Frustrating spins 1 on a fan of 6 triangles

All 8 sites have spin s = 1. H = Σ J Sᵢ·Sⱼ over 13 bonds:
J = 4 on 1–2, 6–7
J = 3 on 2–8, 3–8, 4–8, 5–8, 6–8
J = x on 1–8, 2–3, 3–4, 4–5, 5–6, 7–8
As x rises from 0, bound the first point x* at which the ground state's total spin changes.

Bounds are rounded outwards (lower ones down, upper ones up), and the intercepts and slopes of the states' lines are rounded up. Percentages come from the printed bounds.

Write H = A + xB. For x ≤ 0, Lieb–Mattis applies to the sublattices {1,7,8} and {2…6}, of spins 3×1 = 3 and 5×1 = 5, so S = 2. Let E be the lowest energy with S = 2, and F that of the other 8 sectors. Certified diagonalization (<0.1 s) gives, at x = 0:
S | multiplets | energy ≥ | slope ⟨B⟩ ≤
0 | 91 | −25.318 | −0.172
1 | 232 | −28.105 | 1.769
2 | 280 | −30.974 | 4.932
3 | 238 | −28.271 | 4.554
4 | 154 | −24.655 | 3.809
5 | 76 | −18.202 | 3.752
The 3 sectors left out have energy ≥ −10.660.

Split B into solvable pieces, with S(…) summing spins:
  S₃·S(2,4) ≥ −1×(2 + 1) = −3; likewise S₅·S(4,6)
  S₈·S(1,7) ≥ −1×(2 + 1) = −3
So B ≥ −2×3 − 3 = −9. By Weyl, F ≥ −28.271 − 9x while E's state at x = 0 gives E ≤ −30.973 + 4.932x, so x* ≥ 2.702/13.932 ≥ 0.193.

E and F are concave, so they lie above their chords and below their states' lines ⟨A⟩ + x⟨B⟩. The spin holds while one of E's lines is under F's chords, and has changed once one of F's lines is under E's chords. A coarse scan first finds the spin changed at x = 1.5, so start there.
x = 1.5: E ≥ −26.151 with line −25.461 − 0.459x, and F ≥ −27.395 (S = 1) with line −24.618 − 1.851x.
  −30.973 + 4.932x minus F's chord is −2.702 at 0 and 3.82 at 1.5, so x* ≥ 1.5×2.702/6.522 ≥ 0.62.
  −24.618 − 1.851x minus E's chord is 6.356 at 0 and −1.2435 at 1.5, so x* ≤ 1.5×6.356/7.5995 ≤ 1.26.
x = 1: E ≥ −26.805 with line −29.636 + 2.832x, and F ≥ −27 (S = 1) with line −27.122 + 0.123x.
  −29.636 + 2.832x minus F's chord is −1.365 at 0 and 0.196 at 1, so x* ≥ 1×1.365/1.561 ≥ 0.874.
  −27.122 + 0.123x minus E's chord is 3.852 at 0 and −0.194 at 1, so x* ≤ 1×3.852/4.046 ≤ 0.953.
x = 0.9: E ≥ −27.11 with line −30.032 + 3.248x, and F ≥ −27.027 (S = 1) with line −27.385 + 0.399x.
  [0, 0.9] is safe: at worst, at 0.9, −27.108 < −27.027.
  −30.032 + 3.248x minus F's chord is −0.0818 at 0.9 and 0.216 at 1, so x* ≥ 0.9 + 0.1×0.0818/0.2978 ≥ 0.9274.
  −27.385 + 0.399x minus E's chord is 0.0841 at 0.9 and −0.181 at 1, so x* ≤ 0.9 + 0.1×0.0841/0.2651 ≤ 0.9318.
x = 0.935: E ≥ −26.9983 with line −29.9073 + 3.1113x, and F ≥ −27.014 (S = 1) with line −27.3006 + 0.3067x.
  −29.9073 + 3.1113x minus F's chord is −0.08013 at 0.9 and 0.0157655 at 0.935, so x* ≥ 0.9 + 0.035×0.08013/0.0958955 ≥ 0.9292.
  −27.3006 + 0.3067x minus E's chord is 0.08543 at 0.9 and −0.0155355 at 0.935, so x* ≤ 0.9 + 0.035×0.08543/0.1009655 ≤ 0.9297.

So 0.9292 ≤ x* ≤ 0.9297. The width is 0.054% of the lower end, and Weyl's bound reached 21% of that end. To first order in x, S = 1 would cross at (−28.105 + 30.974)/(4.932 − 1.769) ≈ 0.907. Classical spins start to cant near 0.794. Further diagonalization finds a ground state with S = 1 at x = 0.932 and 1.5; S = 0 at x = 3, 4.5, 6, 9, 15 and 30.